Choosing N-representability conditions beyond P, Q and G: 8 electrons in 6 orbitals of formaldonitrone

Formaldonitrone (CH₃NO, SMILES C=[NH+][O-]). It lies in the xy plane. Bond lengths in Å: C–N 1.29; N–O 1.24; C–H5 1.07. We keep 8 electrons in 6 localized RHF/def2-SVP orbitals, and freeze the other 16. Filled in the mean field: 1 = σ(C–H5), 2 = πz(C–N), 3 = p(O), 4 = pz(O). Empty: 5 = πz*(C–N–O), 6 = σ*(C–H5).

H = Σ h_pq E_pq + ½ Σ (pq|rs)(E_pq E_rs − δ_qr E_ps), where E_pq = a_p†a_q + b_p†b_q, and a and b annihilate up and down electrons. Our bounds are for this finite model, defined by these rounded integrals, with h_pq = h_qp, (pq|rs) = (qp|rs) = (rs|pq) and all others zero. Repulsion integrals under 3 were replaced by their mean field. All energies are in millihartree.
h11 = −2979, h22 = −2992, h33 = −3410, h44 = −3358, h55 = −2777, h66 = −2071, h13 = 27, h16 = −260, h24 = −182, h25 = 139, h36 = −45, h45 = −193
(11|11) = 711, (11|22) = 373, (11|33) = 187, (11|44) = 212, (11|55) = 381, (11|66) = 647, (22|22) = 509, (22|33) = 300, (22|44) = 324, (22|55) = 482, (22|66) = 370, (33|33) = 753, (33|44) = 630, (33|55) = 362, (33|66) = 192, (44|44) = 647, (44|55) = 387, (44|66) = 215, (55|55) = 494, (55|66) = 378, (66|66) = 644
(12|12) = 17, (14|14) = 4, (15|15) = 23, (16|16) = 152, (24|24) = 24, (25|25) = 139, (26|26) = 11, (34|34) = 32, (35|35) = 6, (45|45) = 92, (56|56) = 16
(11|13) = 7, (11|16) = 9, (11|24) = −43, (11|25) = 92, (11|36) = −12, (11|45) = −77, (22|13) = −3, (22|16) = 74, (22|24) = 13, (22|25) = −50, (22|45) = −67, (33|13) = −6, (33|16) = 26, (33|24) = 38, (33|25) = −62, (33|36) = 26, (33|45) = 145, (44|13) = −5, (44|16) = 32, (44|24) = 37, (44|25) = −59, (44|36) = 20, (44|45) = 140, (55|13) = −3, (55|16) = 81, (55|24) = 11, (55|25) = −37, (55|36) = 3, (55|45) = −37, (66|13) = 6, (66|16) = −4, (66|24) = −40, (66|25) = 88, (66|36) = −12, (66|45) = −73
(12|14) = −8, (12|15) = 19, (12|26) = 11, (12|46) = −5, (12|56) = 14, (13|16) = −5, (14|15) = −10, (14|26) = −5, (14|46) = 3, (14|56) = −7, (15|26) = 13, (15|46) = −6, (15|56) = 17, (16|24) = −12, (16|25) = 30, (16|36) = 4, (16|45) = −20, (24|25) = −54, (24|45) = 11, (25|36) = −4, (25|45) = −14, (26|46) = −5, (26|56) = 13, (34|35) = 13, (36|45) = 9, (46|56) = −6

How cheaply can we bound the energy E of the lowest singlet to within 0.15? The variational 2-RDM (two-electron reduced density matrix) lower bound, or bootstrap, is a semidefinite program. Its unknowns are the one- and two-body moments (expectation values), and it minimizes ⟨H⟩ under conditions that the true state meets. The moments that it finds, the minimizer, need not be those of any state. They can be taken real, and averaged over spin rotations and the changes of orbitals' signs that leave H unchanged. We start with the sum rules ⟨N⟩ = 8, ⟨E_pq N⟩ = 8⟨E_pq⟩ and ⟨S²⟩ = 0, and with ⟨O†O⟩ ≥ 0 for every O that removes two electrons (the P condition), adds two (Q) or moves one (G). At each step we try further conditions, going on to larger ones, up to a limit, if none gains much. We shortlist them by their results, and from that list keep the cheapest that meets the target, or else the cheapest that gains at least two thirds as much as the best.

For orbital 1, say, α1 = a1†a1, β1 = b1†b1, α1′ = 1 − α1, n1 = E11, m1 = 2 − n1, S1 is its spin, and z1, s1 and d1 project on zero, single and double occupation. A configuration lists the number of electrons in each orbital. The upper bound comes from a trial state, here the lowest singlet eigenvector, at −14960.667. Its main configurations, with their weights rounded down, are 222200 94.0%, 202220 3.0%, 222020 1.0%, 212120 0.85%, 022202 0.65%, 112211 0.13%. Numbers are computed in floating point unless they are called proved. Proved bounds are rounded outwards. Unproved energies and gains can be off by 1 in their last digit, as we round them so that they add up. Working uses the printed numbers, an expectation value given without working uses the unrounded moments, and a 0 may be a small number rounded.

Step 1. P, Q and G give −14962.356, which leaves a gap of 1.689. We show a few of the moments, rounded, in units of 10⁻⁵. We mostly pick ones that differ a lot from the trial state's, or that a test below depends on.
moment | meaning | trial state | minimizer
z1 | σ(C–H5) empty | 711 | 836
m1m2 | holes in σ(C–H5) times holes in πz(C–N) | 241 | 608
m1n5 | holes in σ(C–H5) times electrons in πz*(C–N–O) | 413 | 941
m1n6 | holes in σ(C–H5) times electrons in σ*(C–H5) | 3007 | 3441
n5n6 | electrons in πz*(C–N–O) times electrons in σ*(C–H5) | 391 | 971
S1·S5 | spin correlation of σ(C–H5) and πz*(C–N–O) | 28 | 45
E61² | a pair from σ(C–H5) to σ*(C–H5) | −16642 | −17684
Against the trial state, the minimizer changes the terms of H that move no electrons by +2.02. Among the others, it saves most on moving a pair from σ(C–H5) to σ*(C–H5) (−1.58), then two electrons from σ(C–H5) and πz(C–N) to πz*(C–N–O) and σ*(C–H5) (−0.53), then a pair from σ(C–H5) to πz*(C–N–O) (−0.48).

To find the numbered tests, we scan thousands of simple inequalities at the minimizer, and pick a few that it breaks, favouring short ones with a large estimated gain.

Erdahl's T2 condition is ⟨O†O + OO†⟩ ≥ 0 for any sum O of products of a creator followed by two annihilators. The three-body terms cancel.
(1) This tests the amplitude for moving two electrons from σ(C–H5) and πz*(C–N–O) to πz(C–N) and σ*(C–H5) with the T2 operators u = a2†a1a6, v = b1†b2a6 and w = b5†a6b6, writing (u,v) for ⟨u†v + vu†⟩.
(u,u) = ⟨α1α2′α6 + α1′α2α6′⟩ = ⟨½ m1 − ¼ m1m2 − ¼ m1n6 + ¼ m2n6 − ⅓ S1·S2 + ⅓ S1·S6 − ⅓ S2·S6⟩ = ½(1750) − ¼(608) − ¼(3441) + ¼(602) − ⅓(−35) + ⅓(−43) − ⅓(24) ≈ 2.6
(v,v) = ⟨β1′β2α6 + β1β2′α6′⟩ = ⟨½ m2 − ¼ m1m2 + ¼ m1n6 − ¼ m2n6 − ⅓ S1·S2 + ⅓ S1·S6 − ⅓ S2·S6⟩ = ½(7196) − ¼(608) + ¼(3441) − ¼(602) − ⅓(−35) + ⅓(−43) − ⅓(24) ≈ 4145
(w,w) = ⟨β5′α6β6 + β5α6′β6′⟩ = ⟨½ n5 + d6 − ½ n5n6⟩ = ½(10489) + 848 − ½(971) = 5607
(u,v) = ⟨a2†b2†b1a1⟩ = ⟨½ E21²⟩ = ½(837) = 418.5
(u,w) = ⟨−a2†b6†b5a1⟩ = ⟨−⅓ E21E65 − ⅙ E61E25⟩ = −⅓(−2599) − ⅙(1563) ≈ 606
(v,w) = ⟨−b1†b6†b5b2⟩ = ⟨−⅙ E12E65 + ⅙ E62E15⟩ = −⅙(−36) + ⅙(−36) = 0
For O = 14u − v − w, (O,O) = 196(2.6) + 4145 + 5607 − 28(418.5) − 28(606) + 2(0) ≈ −18424, which is impossible. The trial state gives 5844. Mixing in 18424/24268 ≈ 76% of the trial state would repair it, so alone it can close at most that much of the gap.

(2) The spin of πz*(C–N–O) can couple to σ(C–H5) only while that holds one electron, and S1·S5 is −¾ in a singlet and ¼ in a triplet. So S1·S5 ≤ ¼ s1.
⟨¼ s1 − S1·S5⟩ = ¼(78) − 45 = −25.5, which is impossible. The trial state gives 24.2. So alone it can close at most 25.5/49.7 ≈ 51% of the gap.

(3) X = n6 − m1, the electrons in σ(C–H5) and σ*(C–H5) less 2, takes integer values, so X² ≥ X.
⟨X⟩ = ⟨n6 − m1⟩ = 1784 − 1750 = 34
⟨X²⟩ = ⟨m1 + n6 + 2 z1 + 2 d6 − 2 m1n6⟩ = 1750 + 1784 + 2(836) + 2(848) − 2(3441) = 20
⟨½X(X − 1)⟩ = ½(20) − ½(34) = −7, which is impossible. The trial state gives 37. So alone it can close at most 7/44 ≈ 16% of the gap.

T1 is like T2, but for products of three annihilators. Braces limit O to some orbitals. Three sets in braces give the orbitals for each of O's three factors. We can ask that a few orbitals have a positive reduced density matrix, with only the electron numbers and spins that the other orbitals can complete. Its higher moments are new unknowns, shared with any other condition on those orbitals.
A condition's cost is its number of Lagrange multipliers: one for an equation or inequality, and r(r + 1)/2 for each spin block with r rows, which makes 2034 for P, Q and G. Its least eigenvalue is that of its matrix at the current minimizer, in the moments' units, with a row for each distinct product of operators. Its gain is the rise in the bound when we add it and solve again. A density matrix has a row for each allowed state. Higher moments are chosen to make the least eigenvalue as large as possible, even where kept conditions share them.
To search for good orbitals for a type of condition, we estimate the gains of many choices, solve with up to three of the most promising, and list the best. Other candidates may just take the orbitals of a numbered test. In all we solve with 20 conditions, and list 11.
condition | cost | least eigenvalue | gain
(2) alone | 1 | – | 0.036
(1) alone | 1 | – | 0.565
(3) alone | 1 | – | 0.009
(3) for every choice of orbitals | 15 | – | 0.009
(2) for every choice of orbitals | 30 | – | 0.044
T1 on {1,5,6} | 37 | −40 | 0.167
T2 on {1,5} | 39 | −22 | 0.015
density matrix of {1,5,6} | 91 | −11 | 0.582
density matrices of all pairs | 225 | −13 | 0.046
T1 on {5,6}{1,2,4}{1,2,5} | 370 | −154 | 0.742
T2 on {1,6}†{1,6}{2,4,5} | 378 | −295 | 1.072
We keep T1 on {5,6}{1,2,4}{1,2,5}, and the gap falls to 0.947.

Step 2. The unit is now 10⁻⁴.
moment | meaning | trial state | minimizer
m1m2 | holes in σ(C–H5) times holes in πz(C–N) | 24 | 53
m1n5 | holes in σ(C–H5) times electrons in πz*(C–N–O) | 41 | 93
n5n6 | electrons in πz*(C–N–O) times electrons in σ*(C–H5) | 39 | 98
E21E65 | electrons from σ(C–H5) to πz(C–N) and from πz*(C–N–O) to σ*(C–H5) | −216 | −285
E51E62 | electrons from σ(C–H5) to πz*(C–N–O) and from πz(C–N) to σ*(C–H5) | −280 | −436

(4) This tests the amplitude for moving two electrons from σ(C–H5) and πz*(C–N–O) to πz(C–N) and σ*(C–H5) with the T2 operators u = a2†a1a6, v = b5†a6b6 and w = b1†b2a6.
(u,u) = ⟨α1α2′α6 + α1′α2α6′⟩ = ⟨½ m1 − ¼ m1m2 − ¼ m1n6 + ¼ m2n6 − ⅓ S1·S2 + ⅓ S1·S6 − ⅓ S2·S6⟩ = ½(164) − ¼(53) − ¼(309) + ¼(54) − ⅓(−11) + ⅓(−3) − ⅓(1) ≈ 7.3
(v,v) = ⟨β5′α6β6 + β5α6′β6′⟩ = ⟨½ n5 + d6 − ½ n5n6⟩ = ½(1052) + 71 − ½(98) = 548
(w,w) = ⟨β1′β2α6 + β1β2′α6′⟩ = ⟨½ m2 − ¼ m1m2 + ¼ m1n6 − ¼ m2n6 − ⅓ S1·S2 + ⅓ S1·S6 − ⅓ S2·S6⟩ = ½(717) − ¼(53) + ¼(309) − ¼(54) − ⅓(−11) + ⅓(−3) − ⅓(1) ≈ 411
(u,v) = ⟨−a2†b6†b5a1⟩ = ⟨−⅓ E21E65 − ⅙ E61E25⟩ = −⅓(−285) − ⅙(158) ≈ 69
(u,w) = ⟨a2†b2†b1a1⟩ = ⟨½ E21²⟩ = ½(58) = 29
(v,w) = ⟨−b1†b6†b5b2⟩ = ⟨−⅙ E12E65 + ⅙ E62E15⟩ = −⅙(−15) + ⅙(5) ≈ 3.3
For O = 17u − 2v − w, (O,O) = 289(7.3) + 4(548) + 411 − 68(69) − 34(29) + 4(3.3) ≈ −952, which is impossible. The trial state gives 948. So alone it can close at most 952/1900 ≈ 50% of the gap.

We solve with 17 conditions, and list 7.
condition | cost | least eigenvalue | gain
(4) alone | 1 | – | 0.125
T2 on {1,2} | 39 | 4.1 | 0.000
density matrix of {1,5,6} | 91 | −0.76 | 0.200
T2 on {1,2,5}†{6}{1,2,6} | 141 | −5.1 | 0.153
T1 on {1,2,5,6} | 220 | −8.3 | 0.177
T2 on {1,6}†{1,6}{2,4,5} | 378 | −16 | 0.425
T1 on {1,5,6}{1,5,6}{2,4,5,6} | 379 | −14 | 0.368
We keep T2 on {1,6}†{1,6}{2,4,5}, and the gap falls to 0.522.

Step 3. The unit is now 10⁻⁵.
moment | meaning | trial state | minimizer
m1n5 | holes in σ(C–H5) times electrons in πz*(C–N–O) | 413 | 655
m1n6 | holes in σ(C–H5) times electrons in σ*(C–H5) | 3007 | 3083
m3n6 | holes in p(O) times electrons in σ*(C–H5) | 31 | 107
n5n6 | electrons in πz*(C–N–O) times electrons in σ*(C–H5) | 391 | 678
E61E52 | electrons from σ(C–H5) to σ*(C–H5) and from πz(C–N) to πz*(C–N–O) | −4304 | −4837

(5) X = m1 + m3 − n6, or 4 less the electrons in σ(C–H5), p(O) and σ*(C–H5), takes integer values, so X² ≥ X.
⟨X⟩ = ⟨m1 + m3 − n6⟩ = 1676 + 92 − 1702 = 66
⟨X²⟩ = ⟨m1 + m3 + n6 + 2 z1 + 2 z3 + 2 d6 + 2 m1m3 − 2 m1n6 − 2 m3n6⟩ = 1676 + 92 + 1702 + 2(721) + 2(1) + 2(715) + 2(21) − 2(3083) − 2(107) = 6
⟨½X(X − 1)⟩ = ½(6) − ½(66) = −30, which is impossible. The trial state gives 21.3.

We solve with 17 conditions, and list 8.
condition | cost | least eigenvalue | gain
(5) for every choice of orbitals | 20 | – | 0.029
T1 on {1,5,6} | 37 | −9.2 | 0.014
T2 on {1,2} | 39 | 51 | 0.000
density matrix of {1,3,6} | 91 | −2.0 | 0.030
density matrix of {1,5,6} | 91 | −8.2 | 0.118
T1 on {6}{1,2,3}{1,2,3,4,5,6} | 345 | −29 | 0.144
T2 on {1,2,4,5}†{1}{3,5,6} | 378 | −26 | 0.058
T1 on {1,5,6}{1,5,6}{2,4,5,6} | 379 | −14 | 0.037
The last addition has cut the gain of T1 on {1,5,6}{1,5,6}{2,4,5,6} from 0.368 to 0.037. We keep the density matrix of {1,5,6}, and the gap falls to 0.404.

Step 4.
moment | meaning | trial state | minimizer
d6 | σ*(C–H5) doubly occupied | 705 | 714
m3 | holes in p(O) | 30 | 79
m3n6 | holes in p(O) times electrons in σ*(C–H5) | 31 | 94
S3·S6 | spin correlation of p(O) and σ*(C–H5) | −19 | −46
E61E52 | electrons from σ(C–H5) to σ*(C–H5) and from πz(C–N) to πz*(C–N–O) | −4304 | −4827
Against the trial state, the minimizer changes the terms of H that move no electrons by +0.73. Among the others, it saves most on moving two electrons from σ(C–H5) and πz(C–N) to πz*(C–N–O) and σ*(C–H5) (−0.33), then two electrons from p(O) and pz(O) to πz*(C–N–O) and σ*(C–H5) (−0.20), then an electron from pz(O) to πz*(C–N–O) (−0.15).

(6) This tests the spins and occupations of p(O), πz*(C–N–O) and σ*(C–H5) with the T2 operators u = b6†a5a6, v = b3†a3a5 and w = b1†a1a5.
(u,u) = ⟨α5α6β6′ + α5′α6′β6⟩ = ⟨½ n6 − d6 + ⅔ S5·S6⟩ = ½(1683) − 714 + ⅔(−152) ≈ 26.2
(v,v) = ⟨α3β3′α5 + α3′β3α5′⟩ = ⟨½ m3 − z3 + ⅔ S3·S5⟩ = ½(79) − 2 + ⅔(−4) ≈ 35
(w,w) = ⟨α1β1′α5 + α1′β1α5′⟩ = ⟨½ m1 − z1 + ⅔ S1·S5⟩ = ½(1677) − 718 + ⅔(33) = 142.5
(u,v) = ⟨a3†b6†b3a6⟩ = ⟨−⅔ S3·S6⟩ = −⅔(−46) ≈ 31
(u,w) = ⟨a1†b6†b1a6⟩ = ⟨−⅔ S1·S6⟩ = −⅔(−48) = 32
(v,w) = ⟨−a1†b3†b1a3⟩ = ⟨⅔ S1·S3⟩ = ⅔(−7) ≈ −4.7
For O = 4u − 3v − w, (O,O) = 16(26.2) + 9(35) + 142.5 − 24(31) − 8(32) + 6(−4.7) = −151.5, which is impossible. The trial state gives 65. So alone it can close at most 151.5/216.5 ≈ 70% of the gap.

(7) X = m1 + 2 m3 − n6 takes integer values, so X² ≥ X.
⟨X⟩ = ⟨m1 + 2 m3 − n6⟩ = 1677 + 2(79) − 1683 = 152
⟨X²⟩ = ⟨m1 + 4 m3 + n6 + 2 z1 + 8 z3 + 2 d6 + 4 m1m3 − 2 m1n6 − 4 m3n6⟩ = 1677 + 4(79) + 1683 + 2(718) + 8(2) + 2(714) + 4(16) − 2(3066) − 4(94) = 112
⟨½X(X − 1)⟩ = ½(112) − ½(152) = −20, which is impossible. The trial state gives 25.2. So alone it can close at most 20/45.2 ≈ 44% of the gap.

Doublet or quartet limits O to that spin.
We solve with 28 conditions, and list 12. From a long list like this one we also drop some at random, but never the best of all.
condition | cost | least eigenvalue | gain
(7) alone | 1 | – | 0.004
(6) alone | 1 | – | 0.021
(6) with any coefficients | 6 | −5.9 | 0.021
T2 on {1,2} | 39 | 57 | 0.000
density matrix of {1,3,6} | 91 | −1.8 | 0.069
T1 on {6}{1,2}{1,2,3,4} | 93 | −10 | 0.020
T2 on {1,2,4}†{6}{1,2} | 99 | −8.3 | 0.011
T1 on {6}{1,2,3,4}{1,2,3,4,6} | 231 | −20 | 0.067
T1 on {6}{1,2,3}{1,2,3,4,5,6} | 345 | −19 | 0.066
T2 on {2,4}†{1,3,6}{2,4,5} | 837 | −25 | 0.075
T1 on {1,2,4,5,6} | 875 | −26 | 0.094
quartet T2 on {1,2,3,4,5,6}†{1,4,5,6}{2,4,5,6} | 1830 | −33 | 0.251
The last addition has raised the gain of the density matrix of {1,3,6} from 0.030 to 0.069. We keep quartet T2 on {1,2,3,4,5,6}†{1,4,5,6}{2,4,5,6}, and the gap falls to 0.153.

Step 5.
moment | meaning | trial state | minimizer
m3 | holes in p(O) | 30 | 46
m1m2 | holes in σ(C–H5) times holes in πz(C–N) | 241 | 200
m3n6 | holes in p(O) times electrons in σ*(C–H5) | 31 | 57
E61E52 | electrons from σ(C–H5) to σ*(C–H5) and from πz(C–N) to πz*(C–N–O) | −4304 | −4605
E63E54 | electrons from p(O) to σ*(C–H5) and from pz(O) to πz*(C–N–O) | −2329 | −2714

We solve with 8 conditions, and list 4.
condition | cost | least eigenvalue | gain
density matrix of {1,2,4,5} | 507 | −0.15 | 0.017
T1 on {1,4,6}{1,4,6}{2,3,4,5,6} | 685 | −4.0 | 0.004
T1 on {1,2,3,4,6} | 875 | −4.3 | 0.004
T1 on {1,2,4,5,6} | 875 | −2.0 | 0.002
We keep the density matrix of {1,2,4,5}, and the gap falls to 0.136.

T2′ extends T2 by letting each of its two squares add its own single annihilators, on any of the same orbitals, to O.
These five additions cost 3176, and meet the target. Leaving out each addition in turn would lose 0.000, 0.000, 0.008, 0.122 and 0.017. So T2 on {1,6}†{1,6}{2,4,5}, the costliest that the target can spare, could now be dropped, which would save 378 and leave a gap of 0.136. For comparison, P, Q and G would leave 0.241 with all of T1 at a cost of 2695, or 0.008 with all of T2′ at a cost of 30201.

For the conditions that we kept, the Lagrange multipliers write H as a constant plus terms with nonnegative expectation values (a sum-of-squares certificate, too long to print). Rounding them and the trial state, checking in exact arithmetic and rounding the result outwards proves −14960.804 ≤ E ≤ −14960.666.
Evaluating the certificate in the trial state shows where the remaining gap is, rounded so as to add up: 0.003 in P, 0.016 in Q, 0.061 in G, 0.004 in the density matrix of {1,5,6}, 0.042 in quartet T2 on {1,2,3,4,5,6}†{1,4,5,6}{2,4,5,6} and 0.010 in the density matrix of {1,2,4,5}. The other conditions have under 0.001 each.